Temple and Schur bounds for Ni₆ as a triangular antiprism

All 6 sites are Ni²⁺ (s = 1). H = Σ J Sᵢ·Sⱼ over 12 bonds (model values, cm⁻¹):
J = 20 on 1–2, 1–3, 2–3, 4–5, 4–6, 5–6
J = −4 on 1–4, 1–5, 2–5, 2–6, 3–4, 3–6
Bound E(S), the lowest energy of total spin S, and find the ground state's spin.

Bounds are rounded outwards (lower ones down, upper ones up), and the squared elements w and the terms of Schur's sum are rounded up. Errors and differences come from the printed numbers.

With S(…) summing spins, H is H₀ = 20 S₁·S₃ + 20 S(1,3)·S₂ + 20 S₄·S₆ + 20 S(4,6)·S₅ − 4 S(1,2,3)·S(4,5,6) plus V = 4 S₁·S₆ + 4 S₂·S₄ + 4 S₃·S₅. If S(1,3), S(1,2,3), S(4,6) and S(4,5,6) have spins a, b, c and d, H₀ has Kambe's levels ε = 12 b(b+1) + 12 d(d+1) − 2 S(S+1) − 120. Piece by piece,
  4 S₁·S₆ ≥ −4×1×(1 + 1) = −8
  4 S₂·S₄ ≥ −4×1×(1 + 1) = −8
  4 S₃·S₅ ≥ −4×1×(1 + 1) = −8
So V ≥ −8 − 8 − 8 = −24.

By Weyl, a sector's nth level is at least its nth ε − 24; ρ is this bound for n = 2. Its first Kambe state has ⟨H⟩ = η ≥ E, where each bond of V adds J × projection factors × the dot product of the groups it joins. V's squared elements w to other states follow from 6j symbols, and only nonzero ones are listed. Temple gives E ≥ η − Σw/(ρ − η) if η < ρ. The Schur complement gives E ≥ L if L < ρ and Σ w/(ε − 24 − L) ≤ η − L.

S = 0, 15 multiplets: (a, b, c, d) = (1, 0, 1, 0) at ε = −120, (0, 1, 0, 1) at −72, (0, 1, 1, 1) at −72, (0, 1, 2, 1) at −72, …
  η = −120 + 0 + 0 + 0 = −120, and ρ = −96.
  To (0, 1, 0, 1) at −72: w = 4²×4/27 < 2.371
  To (0, 1, 1, 1) at −72: w = (4 + 2×4)²×1/9 = 16
  To (0, 1, 2, 1) at −72: w = 4²×5/27 < 2.963
  To (1, 1, 0, 1) at −72: w = (4 + 2×4)²×1/9 = 16
  To (1, 1, 1, 1) at −72: w = (4 − 2×4 − 2×4)²×1/12 = 12
  To (1, 1, 2, 1) at −72: w = (4 + 2×4)²×5/36 = 20
  To (2, 1, 0, 1) at −72: w = 4²×5/27 < 2.963
  To (2, 1, 1, 1) at −72: w = (4 + 2×4)²×5/36 = 20
  To (2, 1, 2, 1) at −72: w = 4²×25/108 < 3.704
  Temple: E ≥ −120 − 96.001/24 ≥ −124.01.
  Schur: L = −123.5 works, as 2.371/27.5 + 16/27.5 + 2.963/27.5 + 16/27.5 + 12/27.5 + 20/27.5 + 2.963/27.5 + 20/27.5 + 3.704/27.5 ≤ 0.087 + 0.582 + 0.108 + 0.582 + 0.437 + 0.728 + 0.108 + 0.728 + 0.135 = 3.495 ≤ 3.5.

S = 1, 36 multiplets: (a, b, c, d) = (1, 0, 0, 1) at ε = −100, (1, 0, 1, 1) at −100, (1, 0, 2, 1) at −100, (0, 1, 1, 0) at −100, …
  η = −100 + 0 + 0 + 0 = −100. The lowest ε is degenerate, so Weyl's E ≥ −124 stands.

S = 2, 40 multiplets: (a, b, c, d) = (0, 1, 0, 1) at ε = −84, (0, 1, 1, 1) at −84, (0, 1, 2, 1) at −84, (1, 1, 0, 1) at −84, …
  η = −84 + 0 + 0 + 0 = −84. The lowest ε is degenerate, so Weyl's E ≥ −108 stands.

Diagonalization certifies −122.16171 ≤ E(0) ≤ −122.16170. Errors from that upper end, relative to η − E ≈ −120 + 122.1617 = 2.1617, with Schur and Ritz keeping the lowest Kambe states exactly:
  Weyl: ≥ −144 (1010%)
  Temple: ≥ −124.01 (86%)
  1 state: ≥ −123.5 (62%), ≤ −120 (100%)
  10 states: ≥ −122.1646 (0.13%), ≤ −122.136 (1.2%)
  14 states: ≥ −122.16171 (<0.01%), ≤ −122.16167 (<0.01%)
Second-order perturbation theory, −120 − 2.371/48 − 16/48 − 2.963/48 − 16/48 − 12/48 − 20/48 − 2.963/48 − 20/48 − 3.704/48 ≈ −122.00, is too high by 7.5% of η − E.

For other spins Weyl gives E(3) ≥ −72 from (0, 1, 1, 2), E(4) ≥ −40 from (1, 2, 1, 2), E(5) ≥ 12 from (1, 2, 2, 3), and no less for the rest. That leaves S = 0 and 1 open. With every sector diagonalized, E(0) ≤ −122.1617 and any other spin has E ≥ −105.948, so 0 is lowest, by at least 16.2137 cm⁻¹.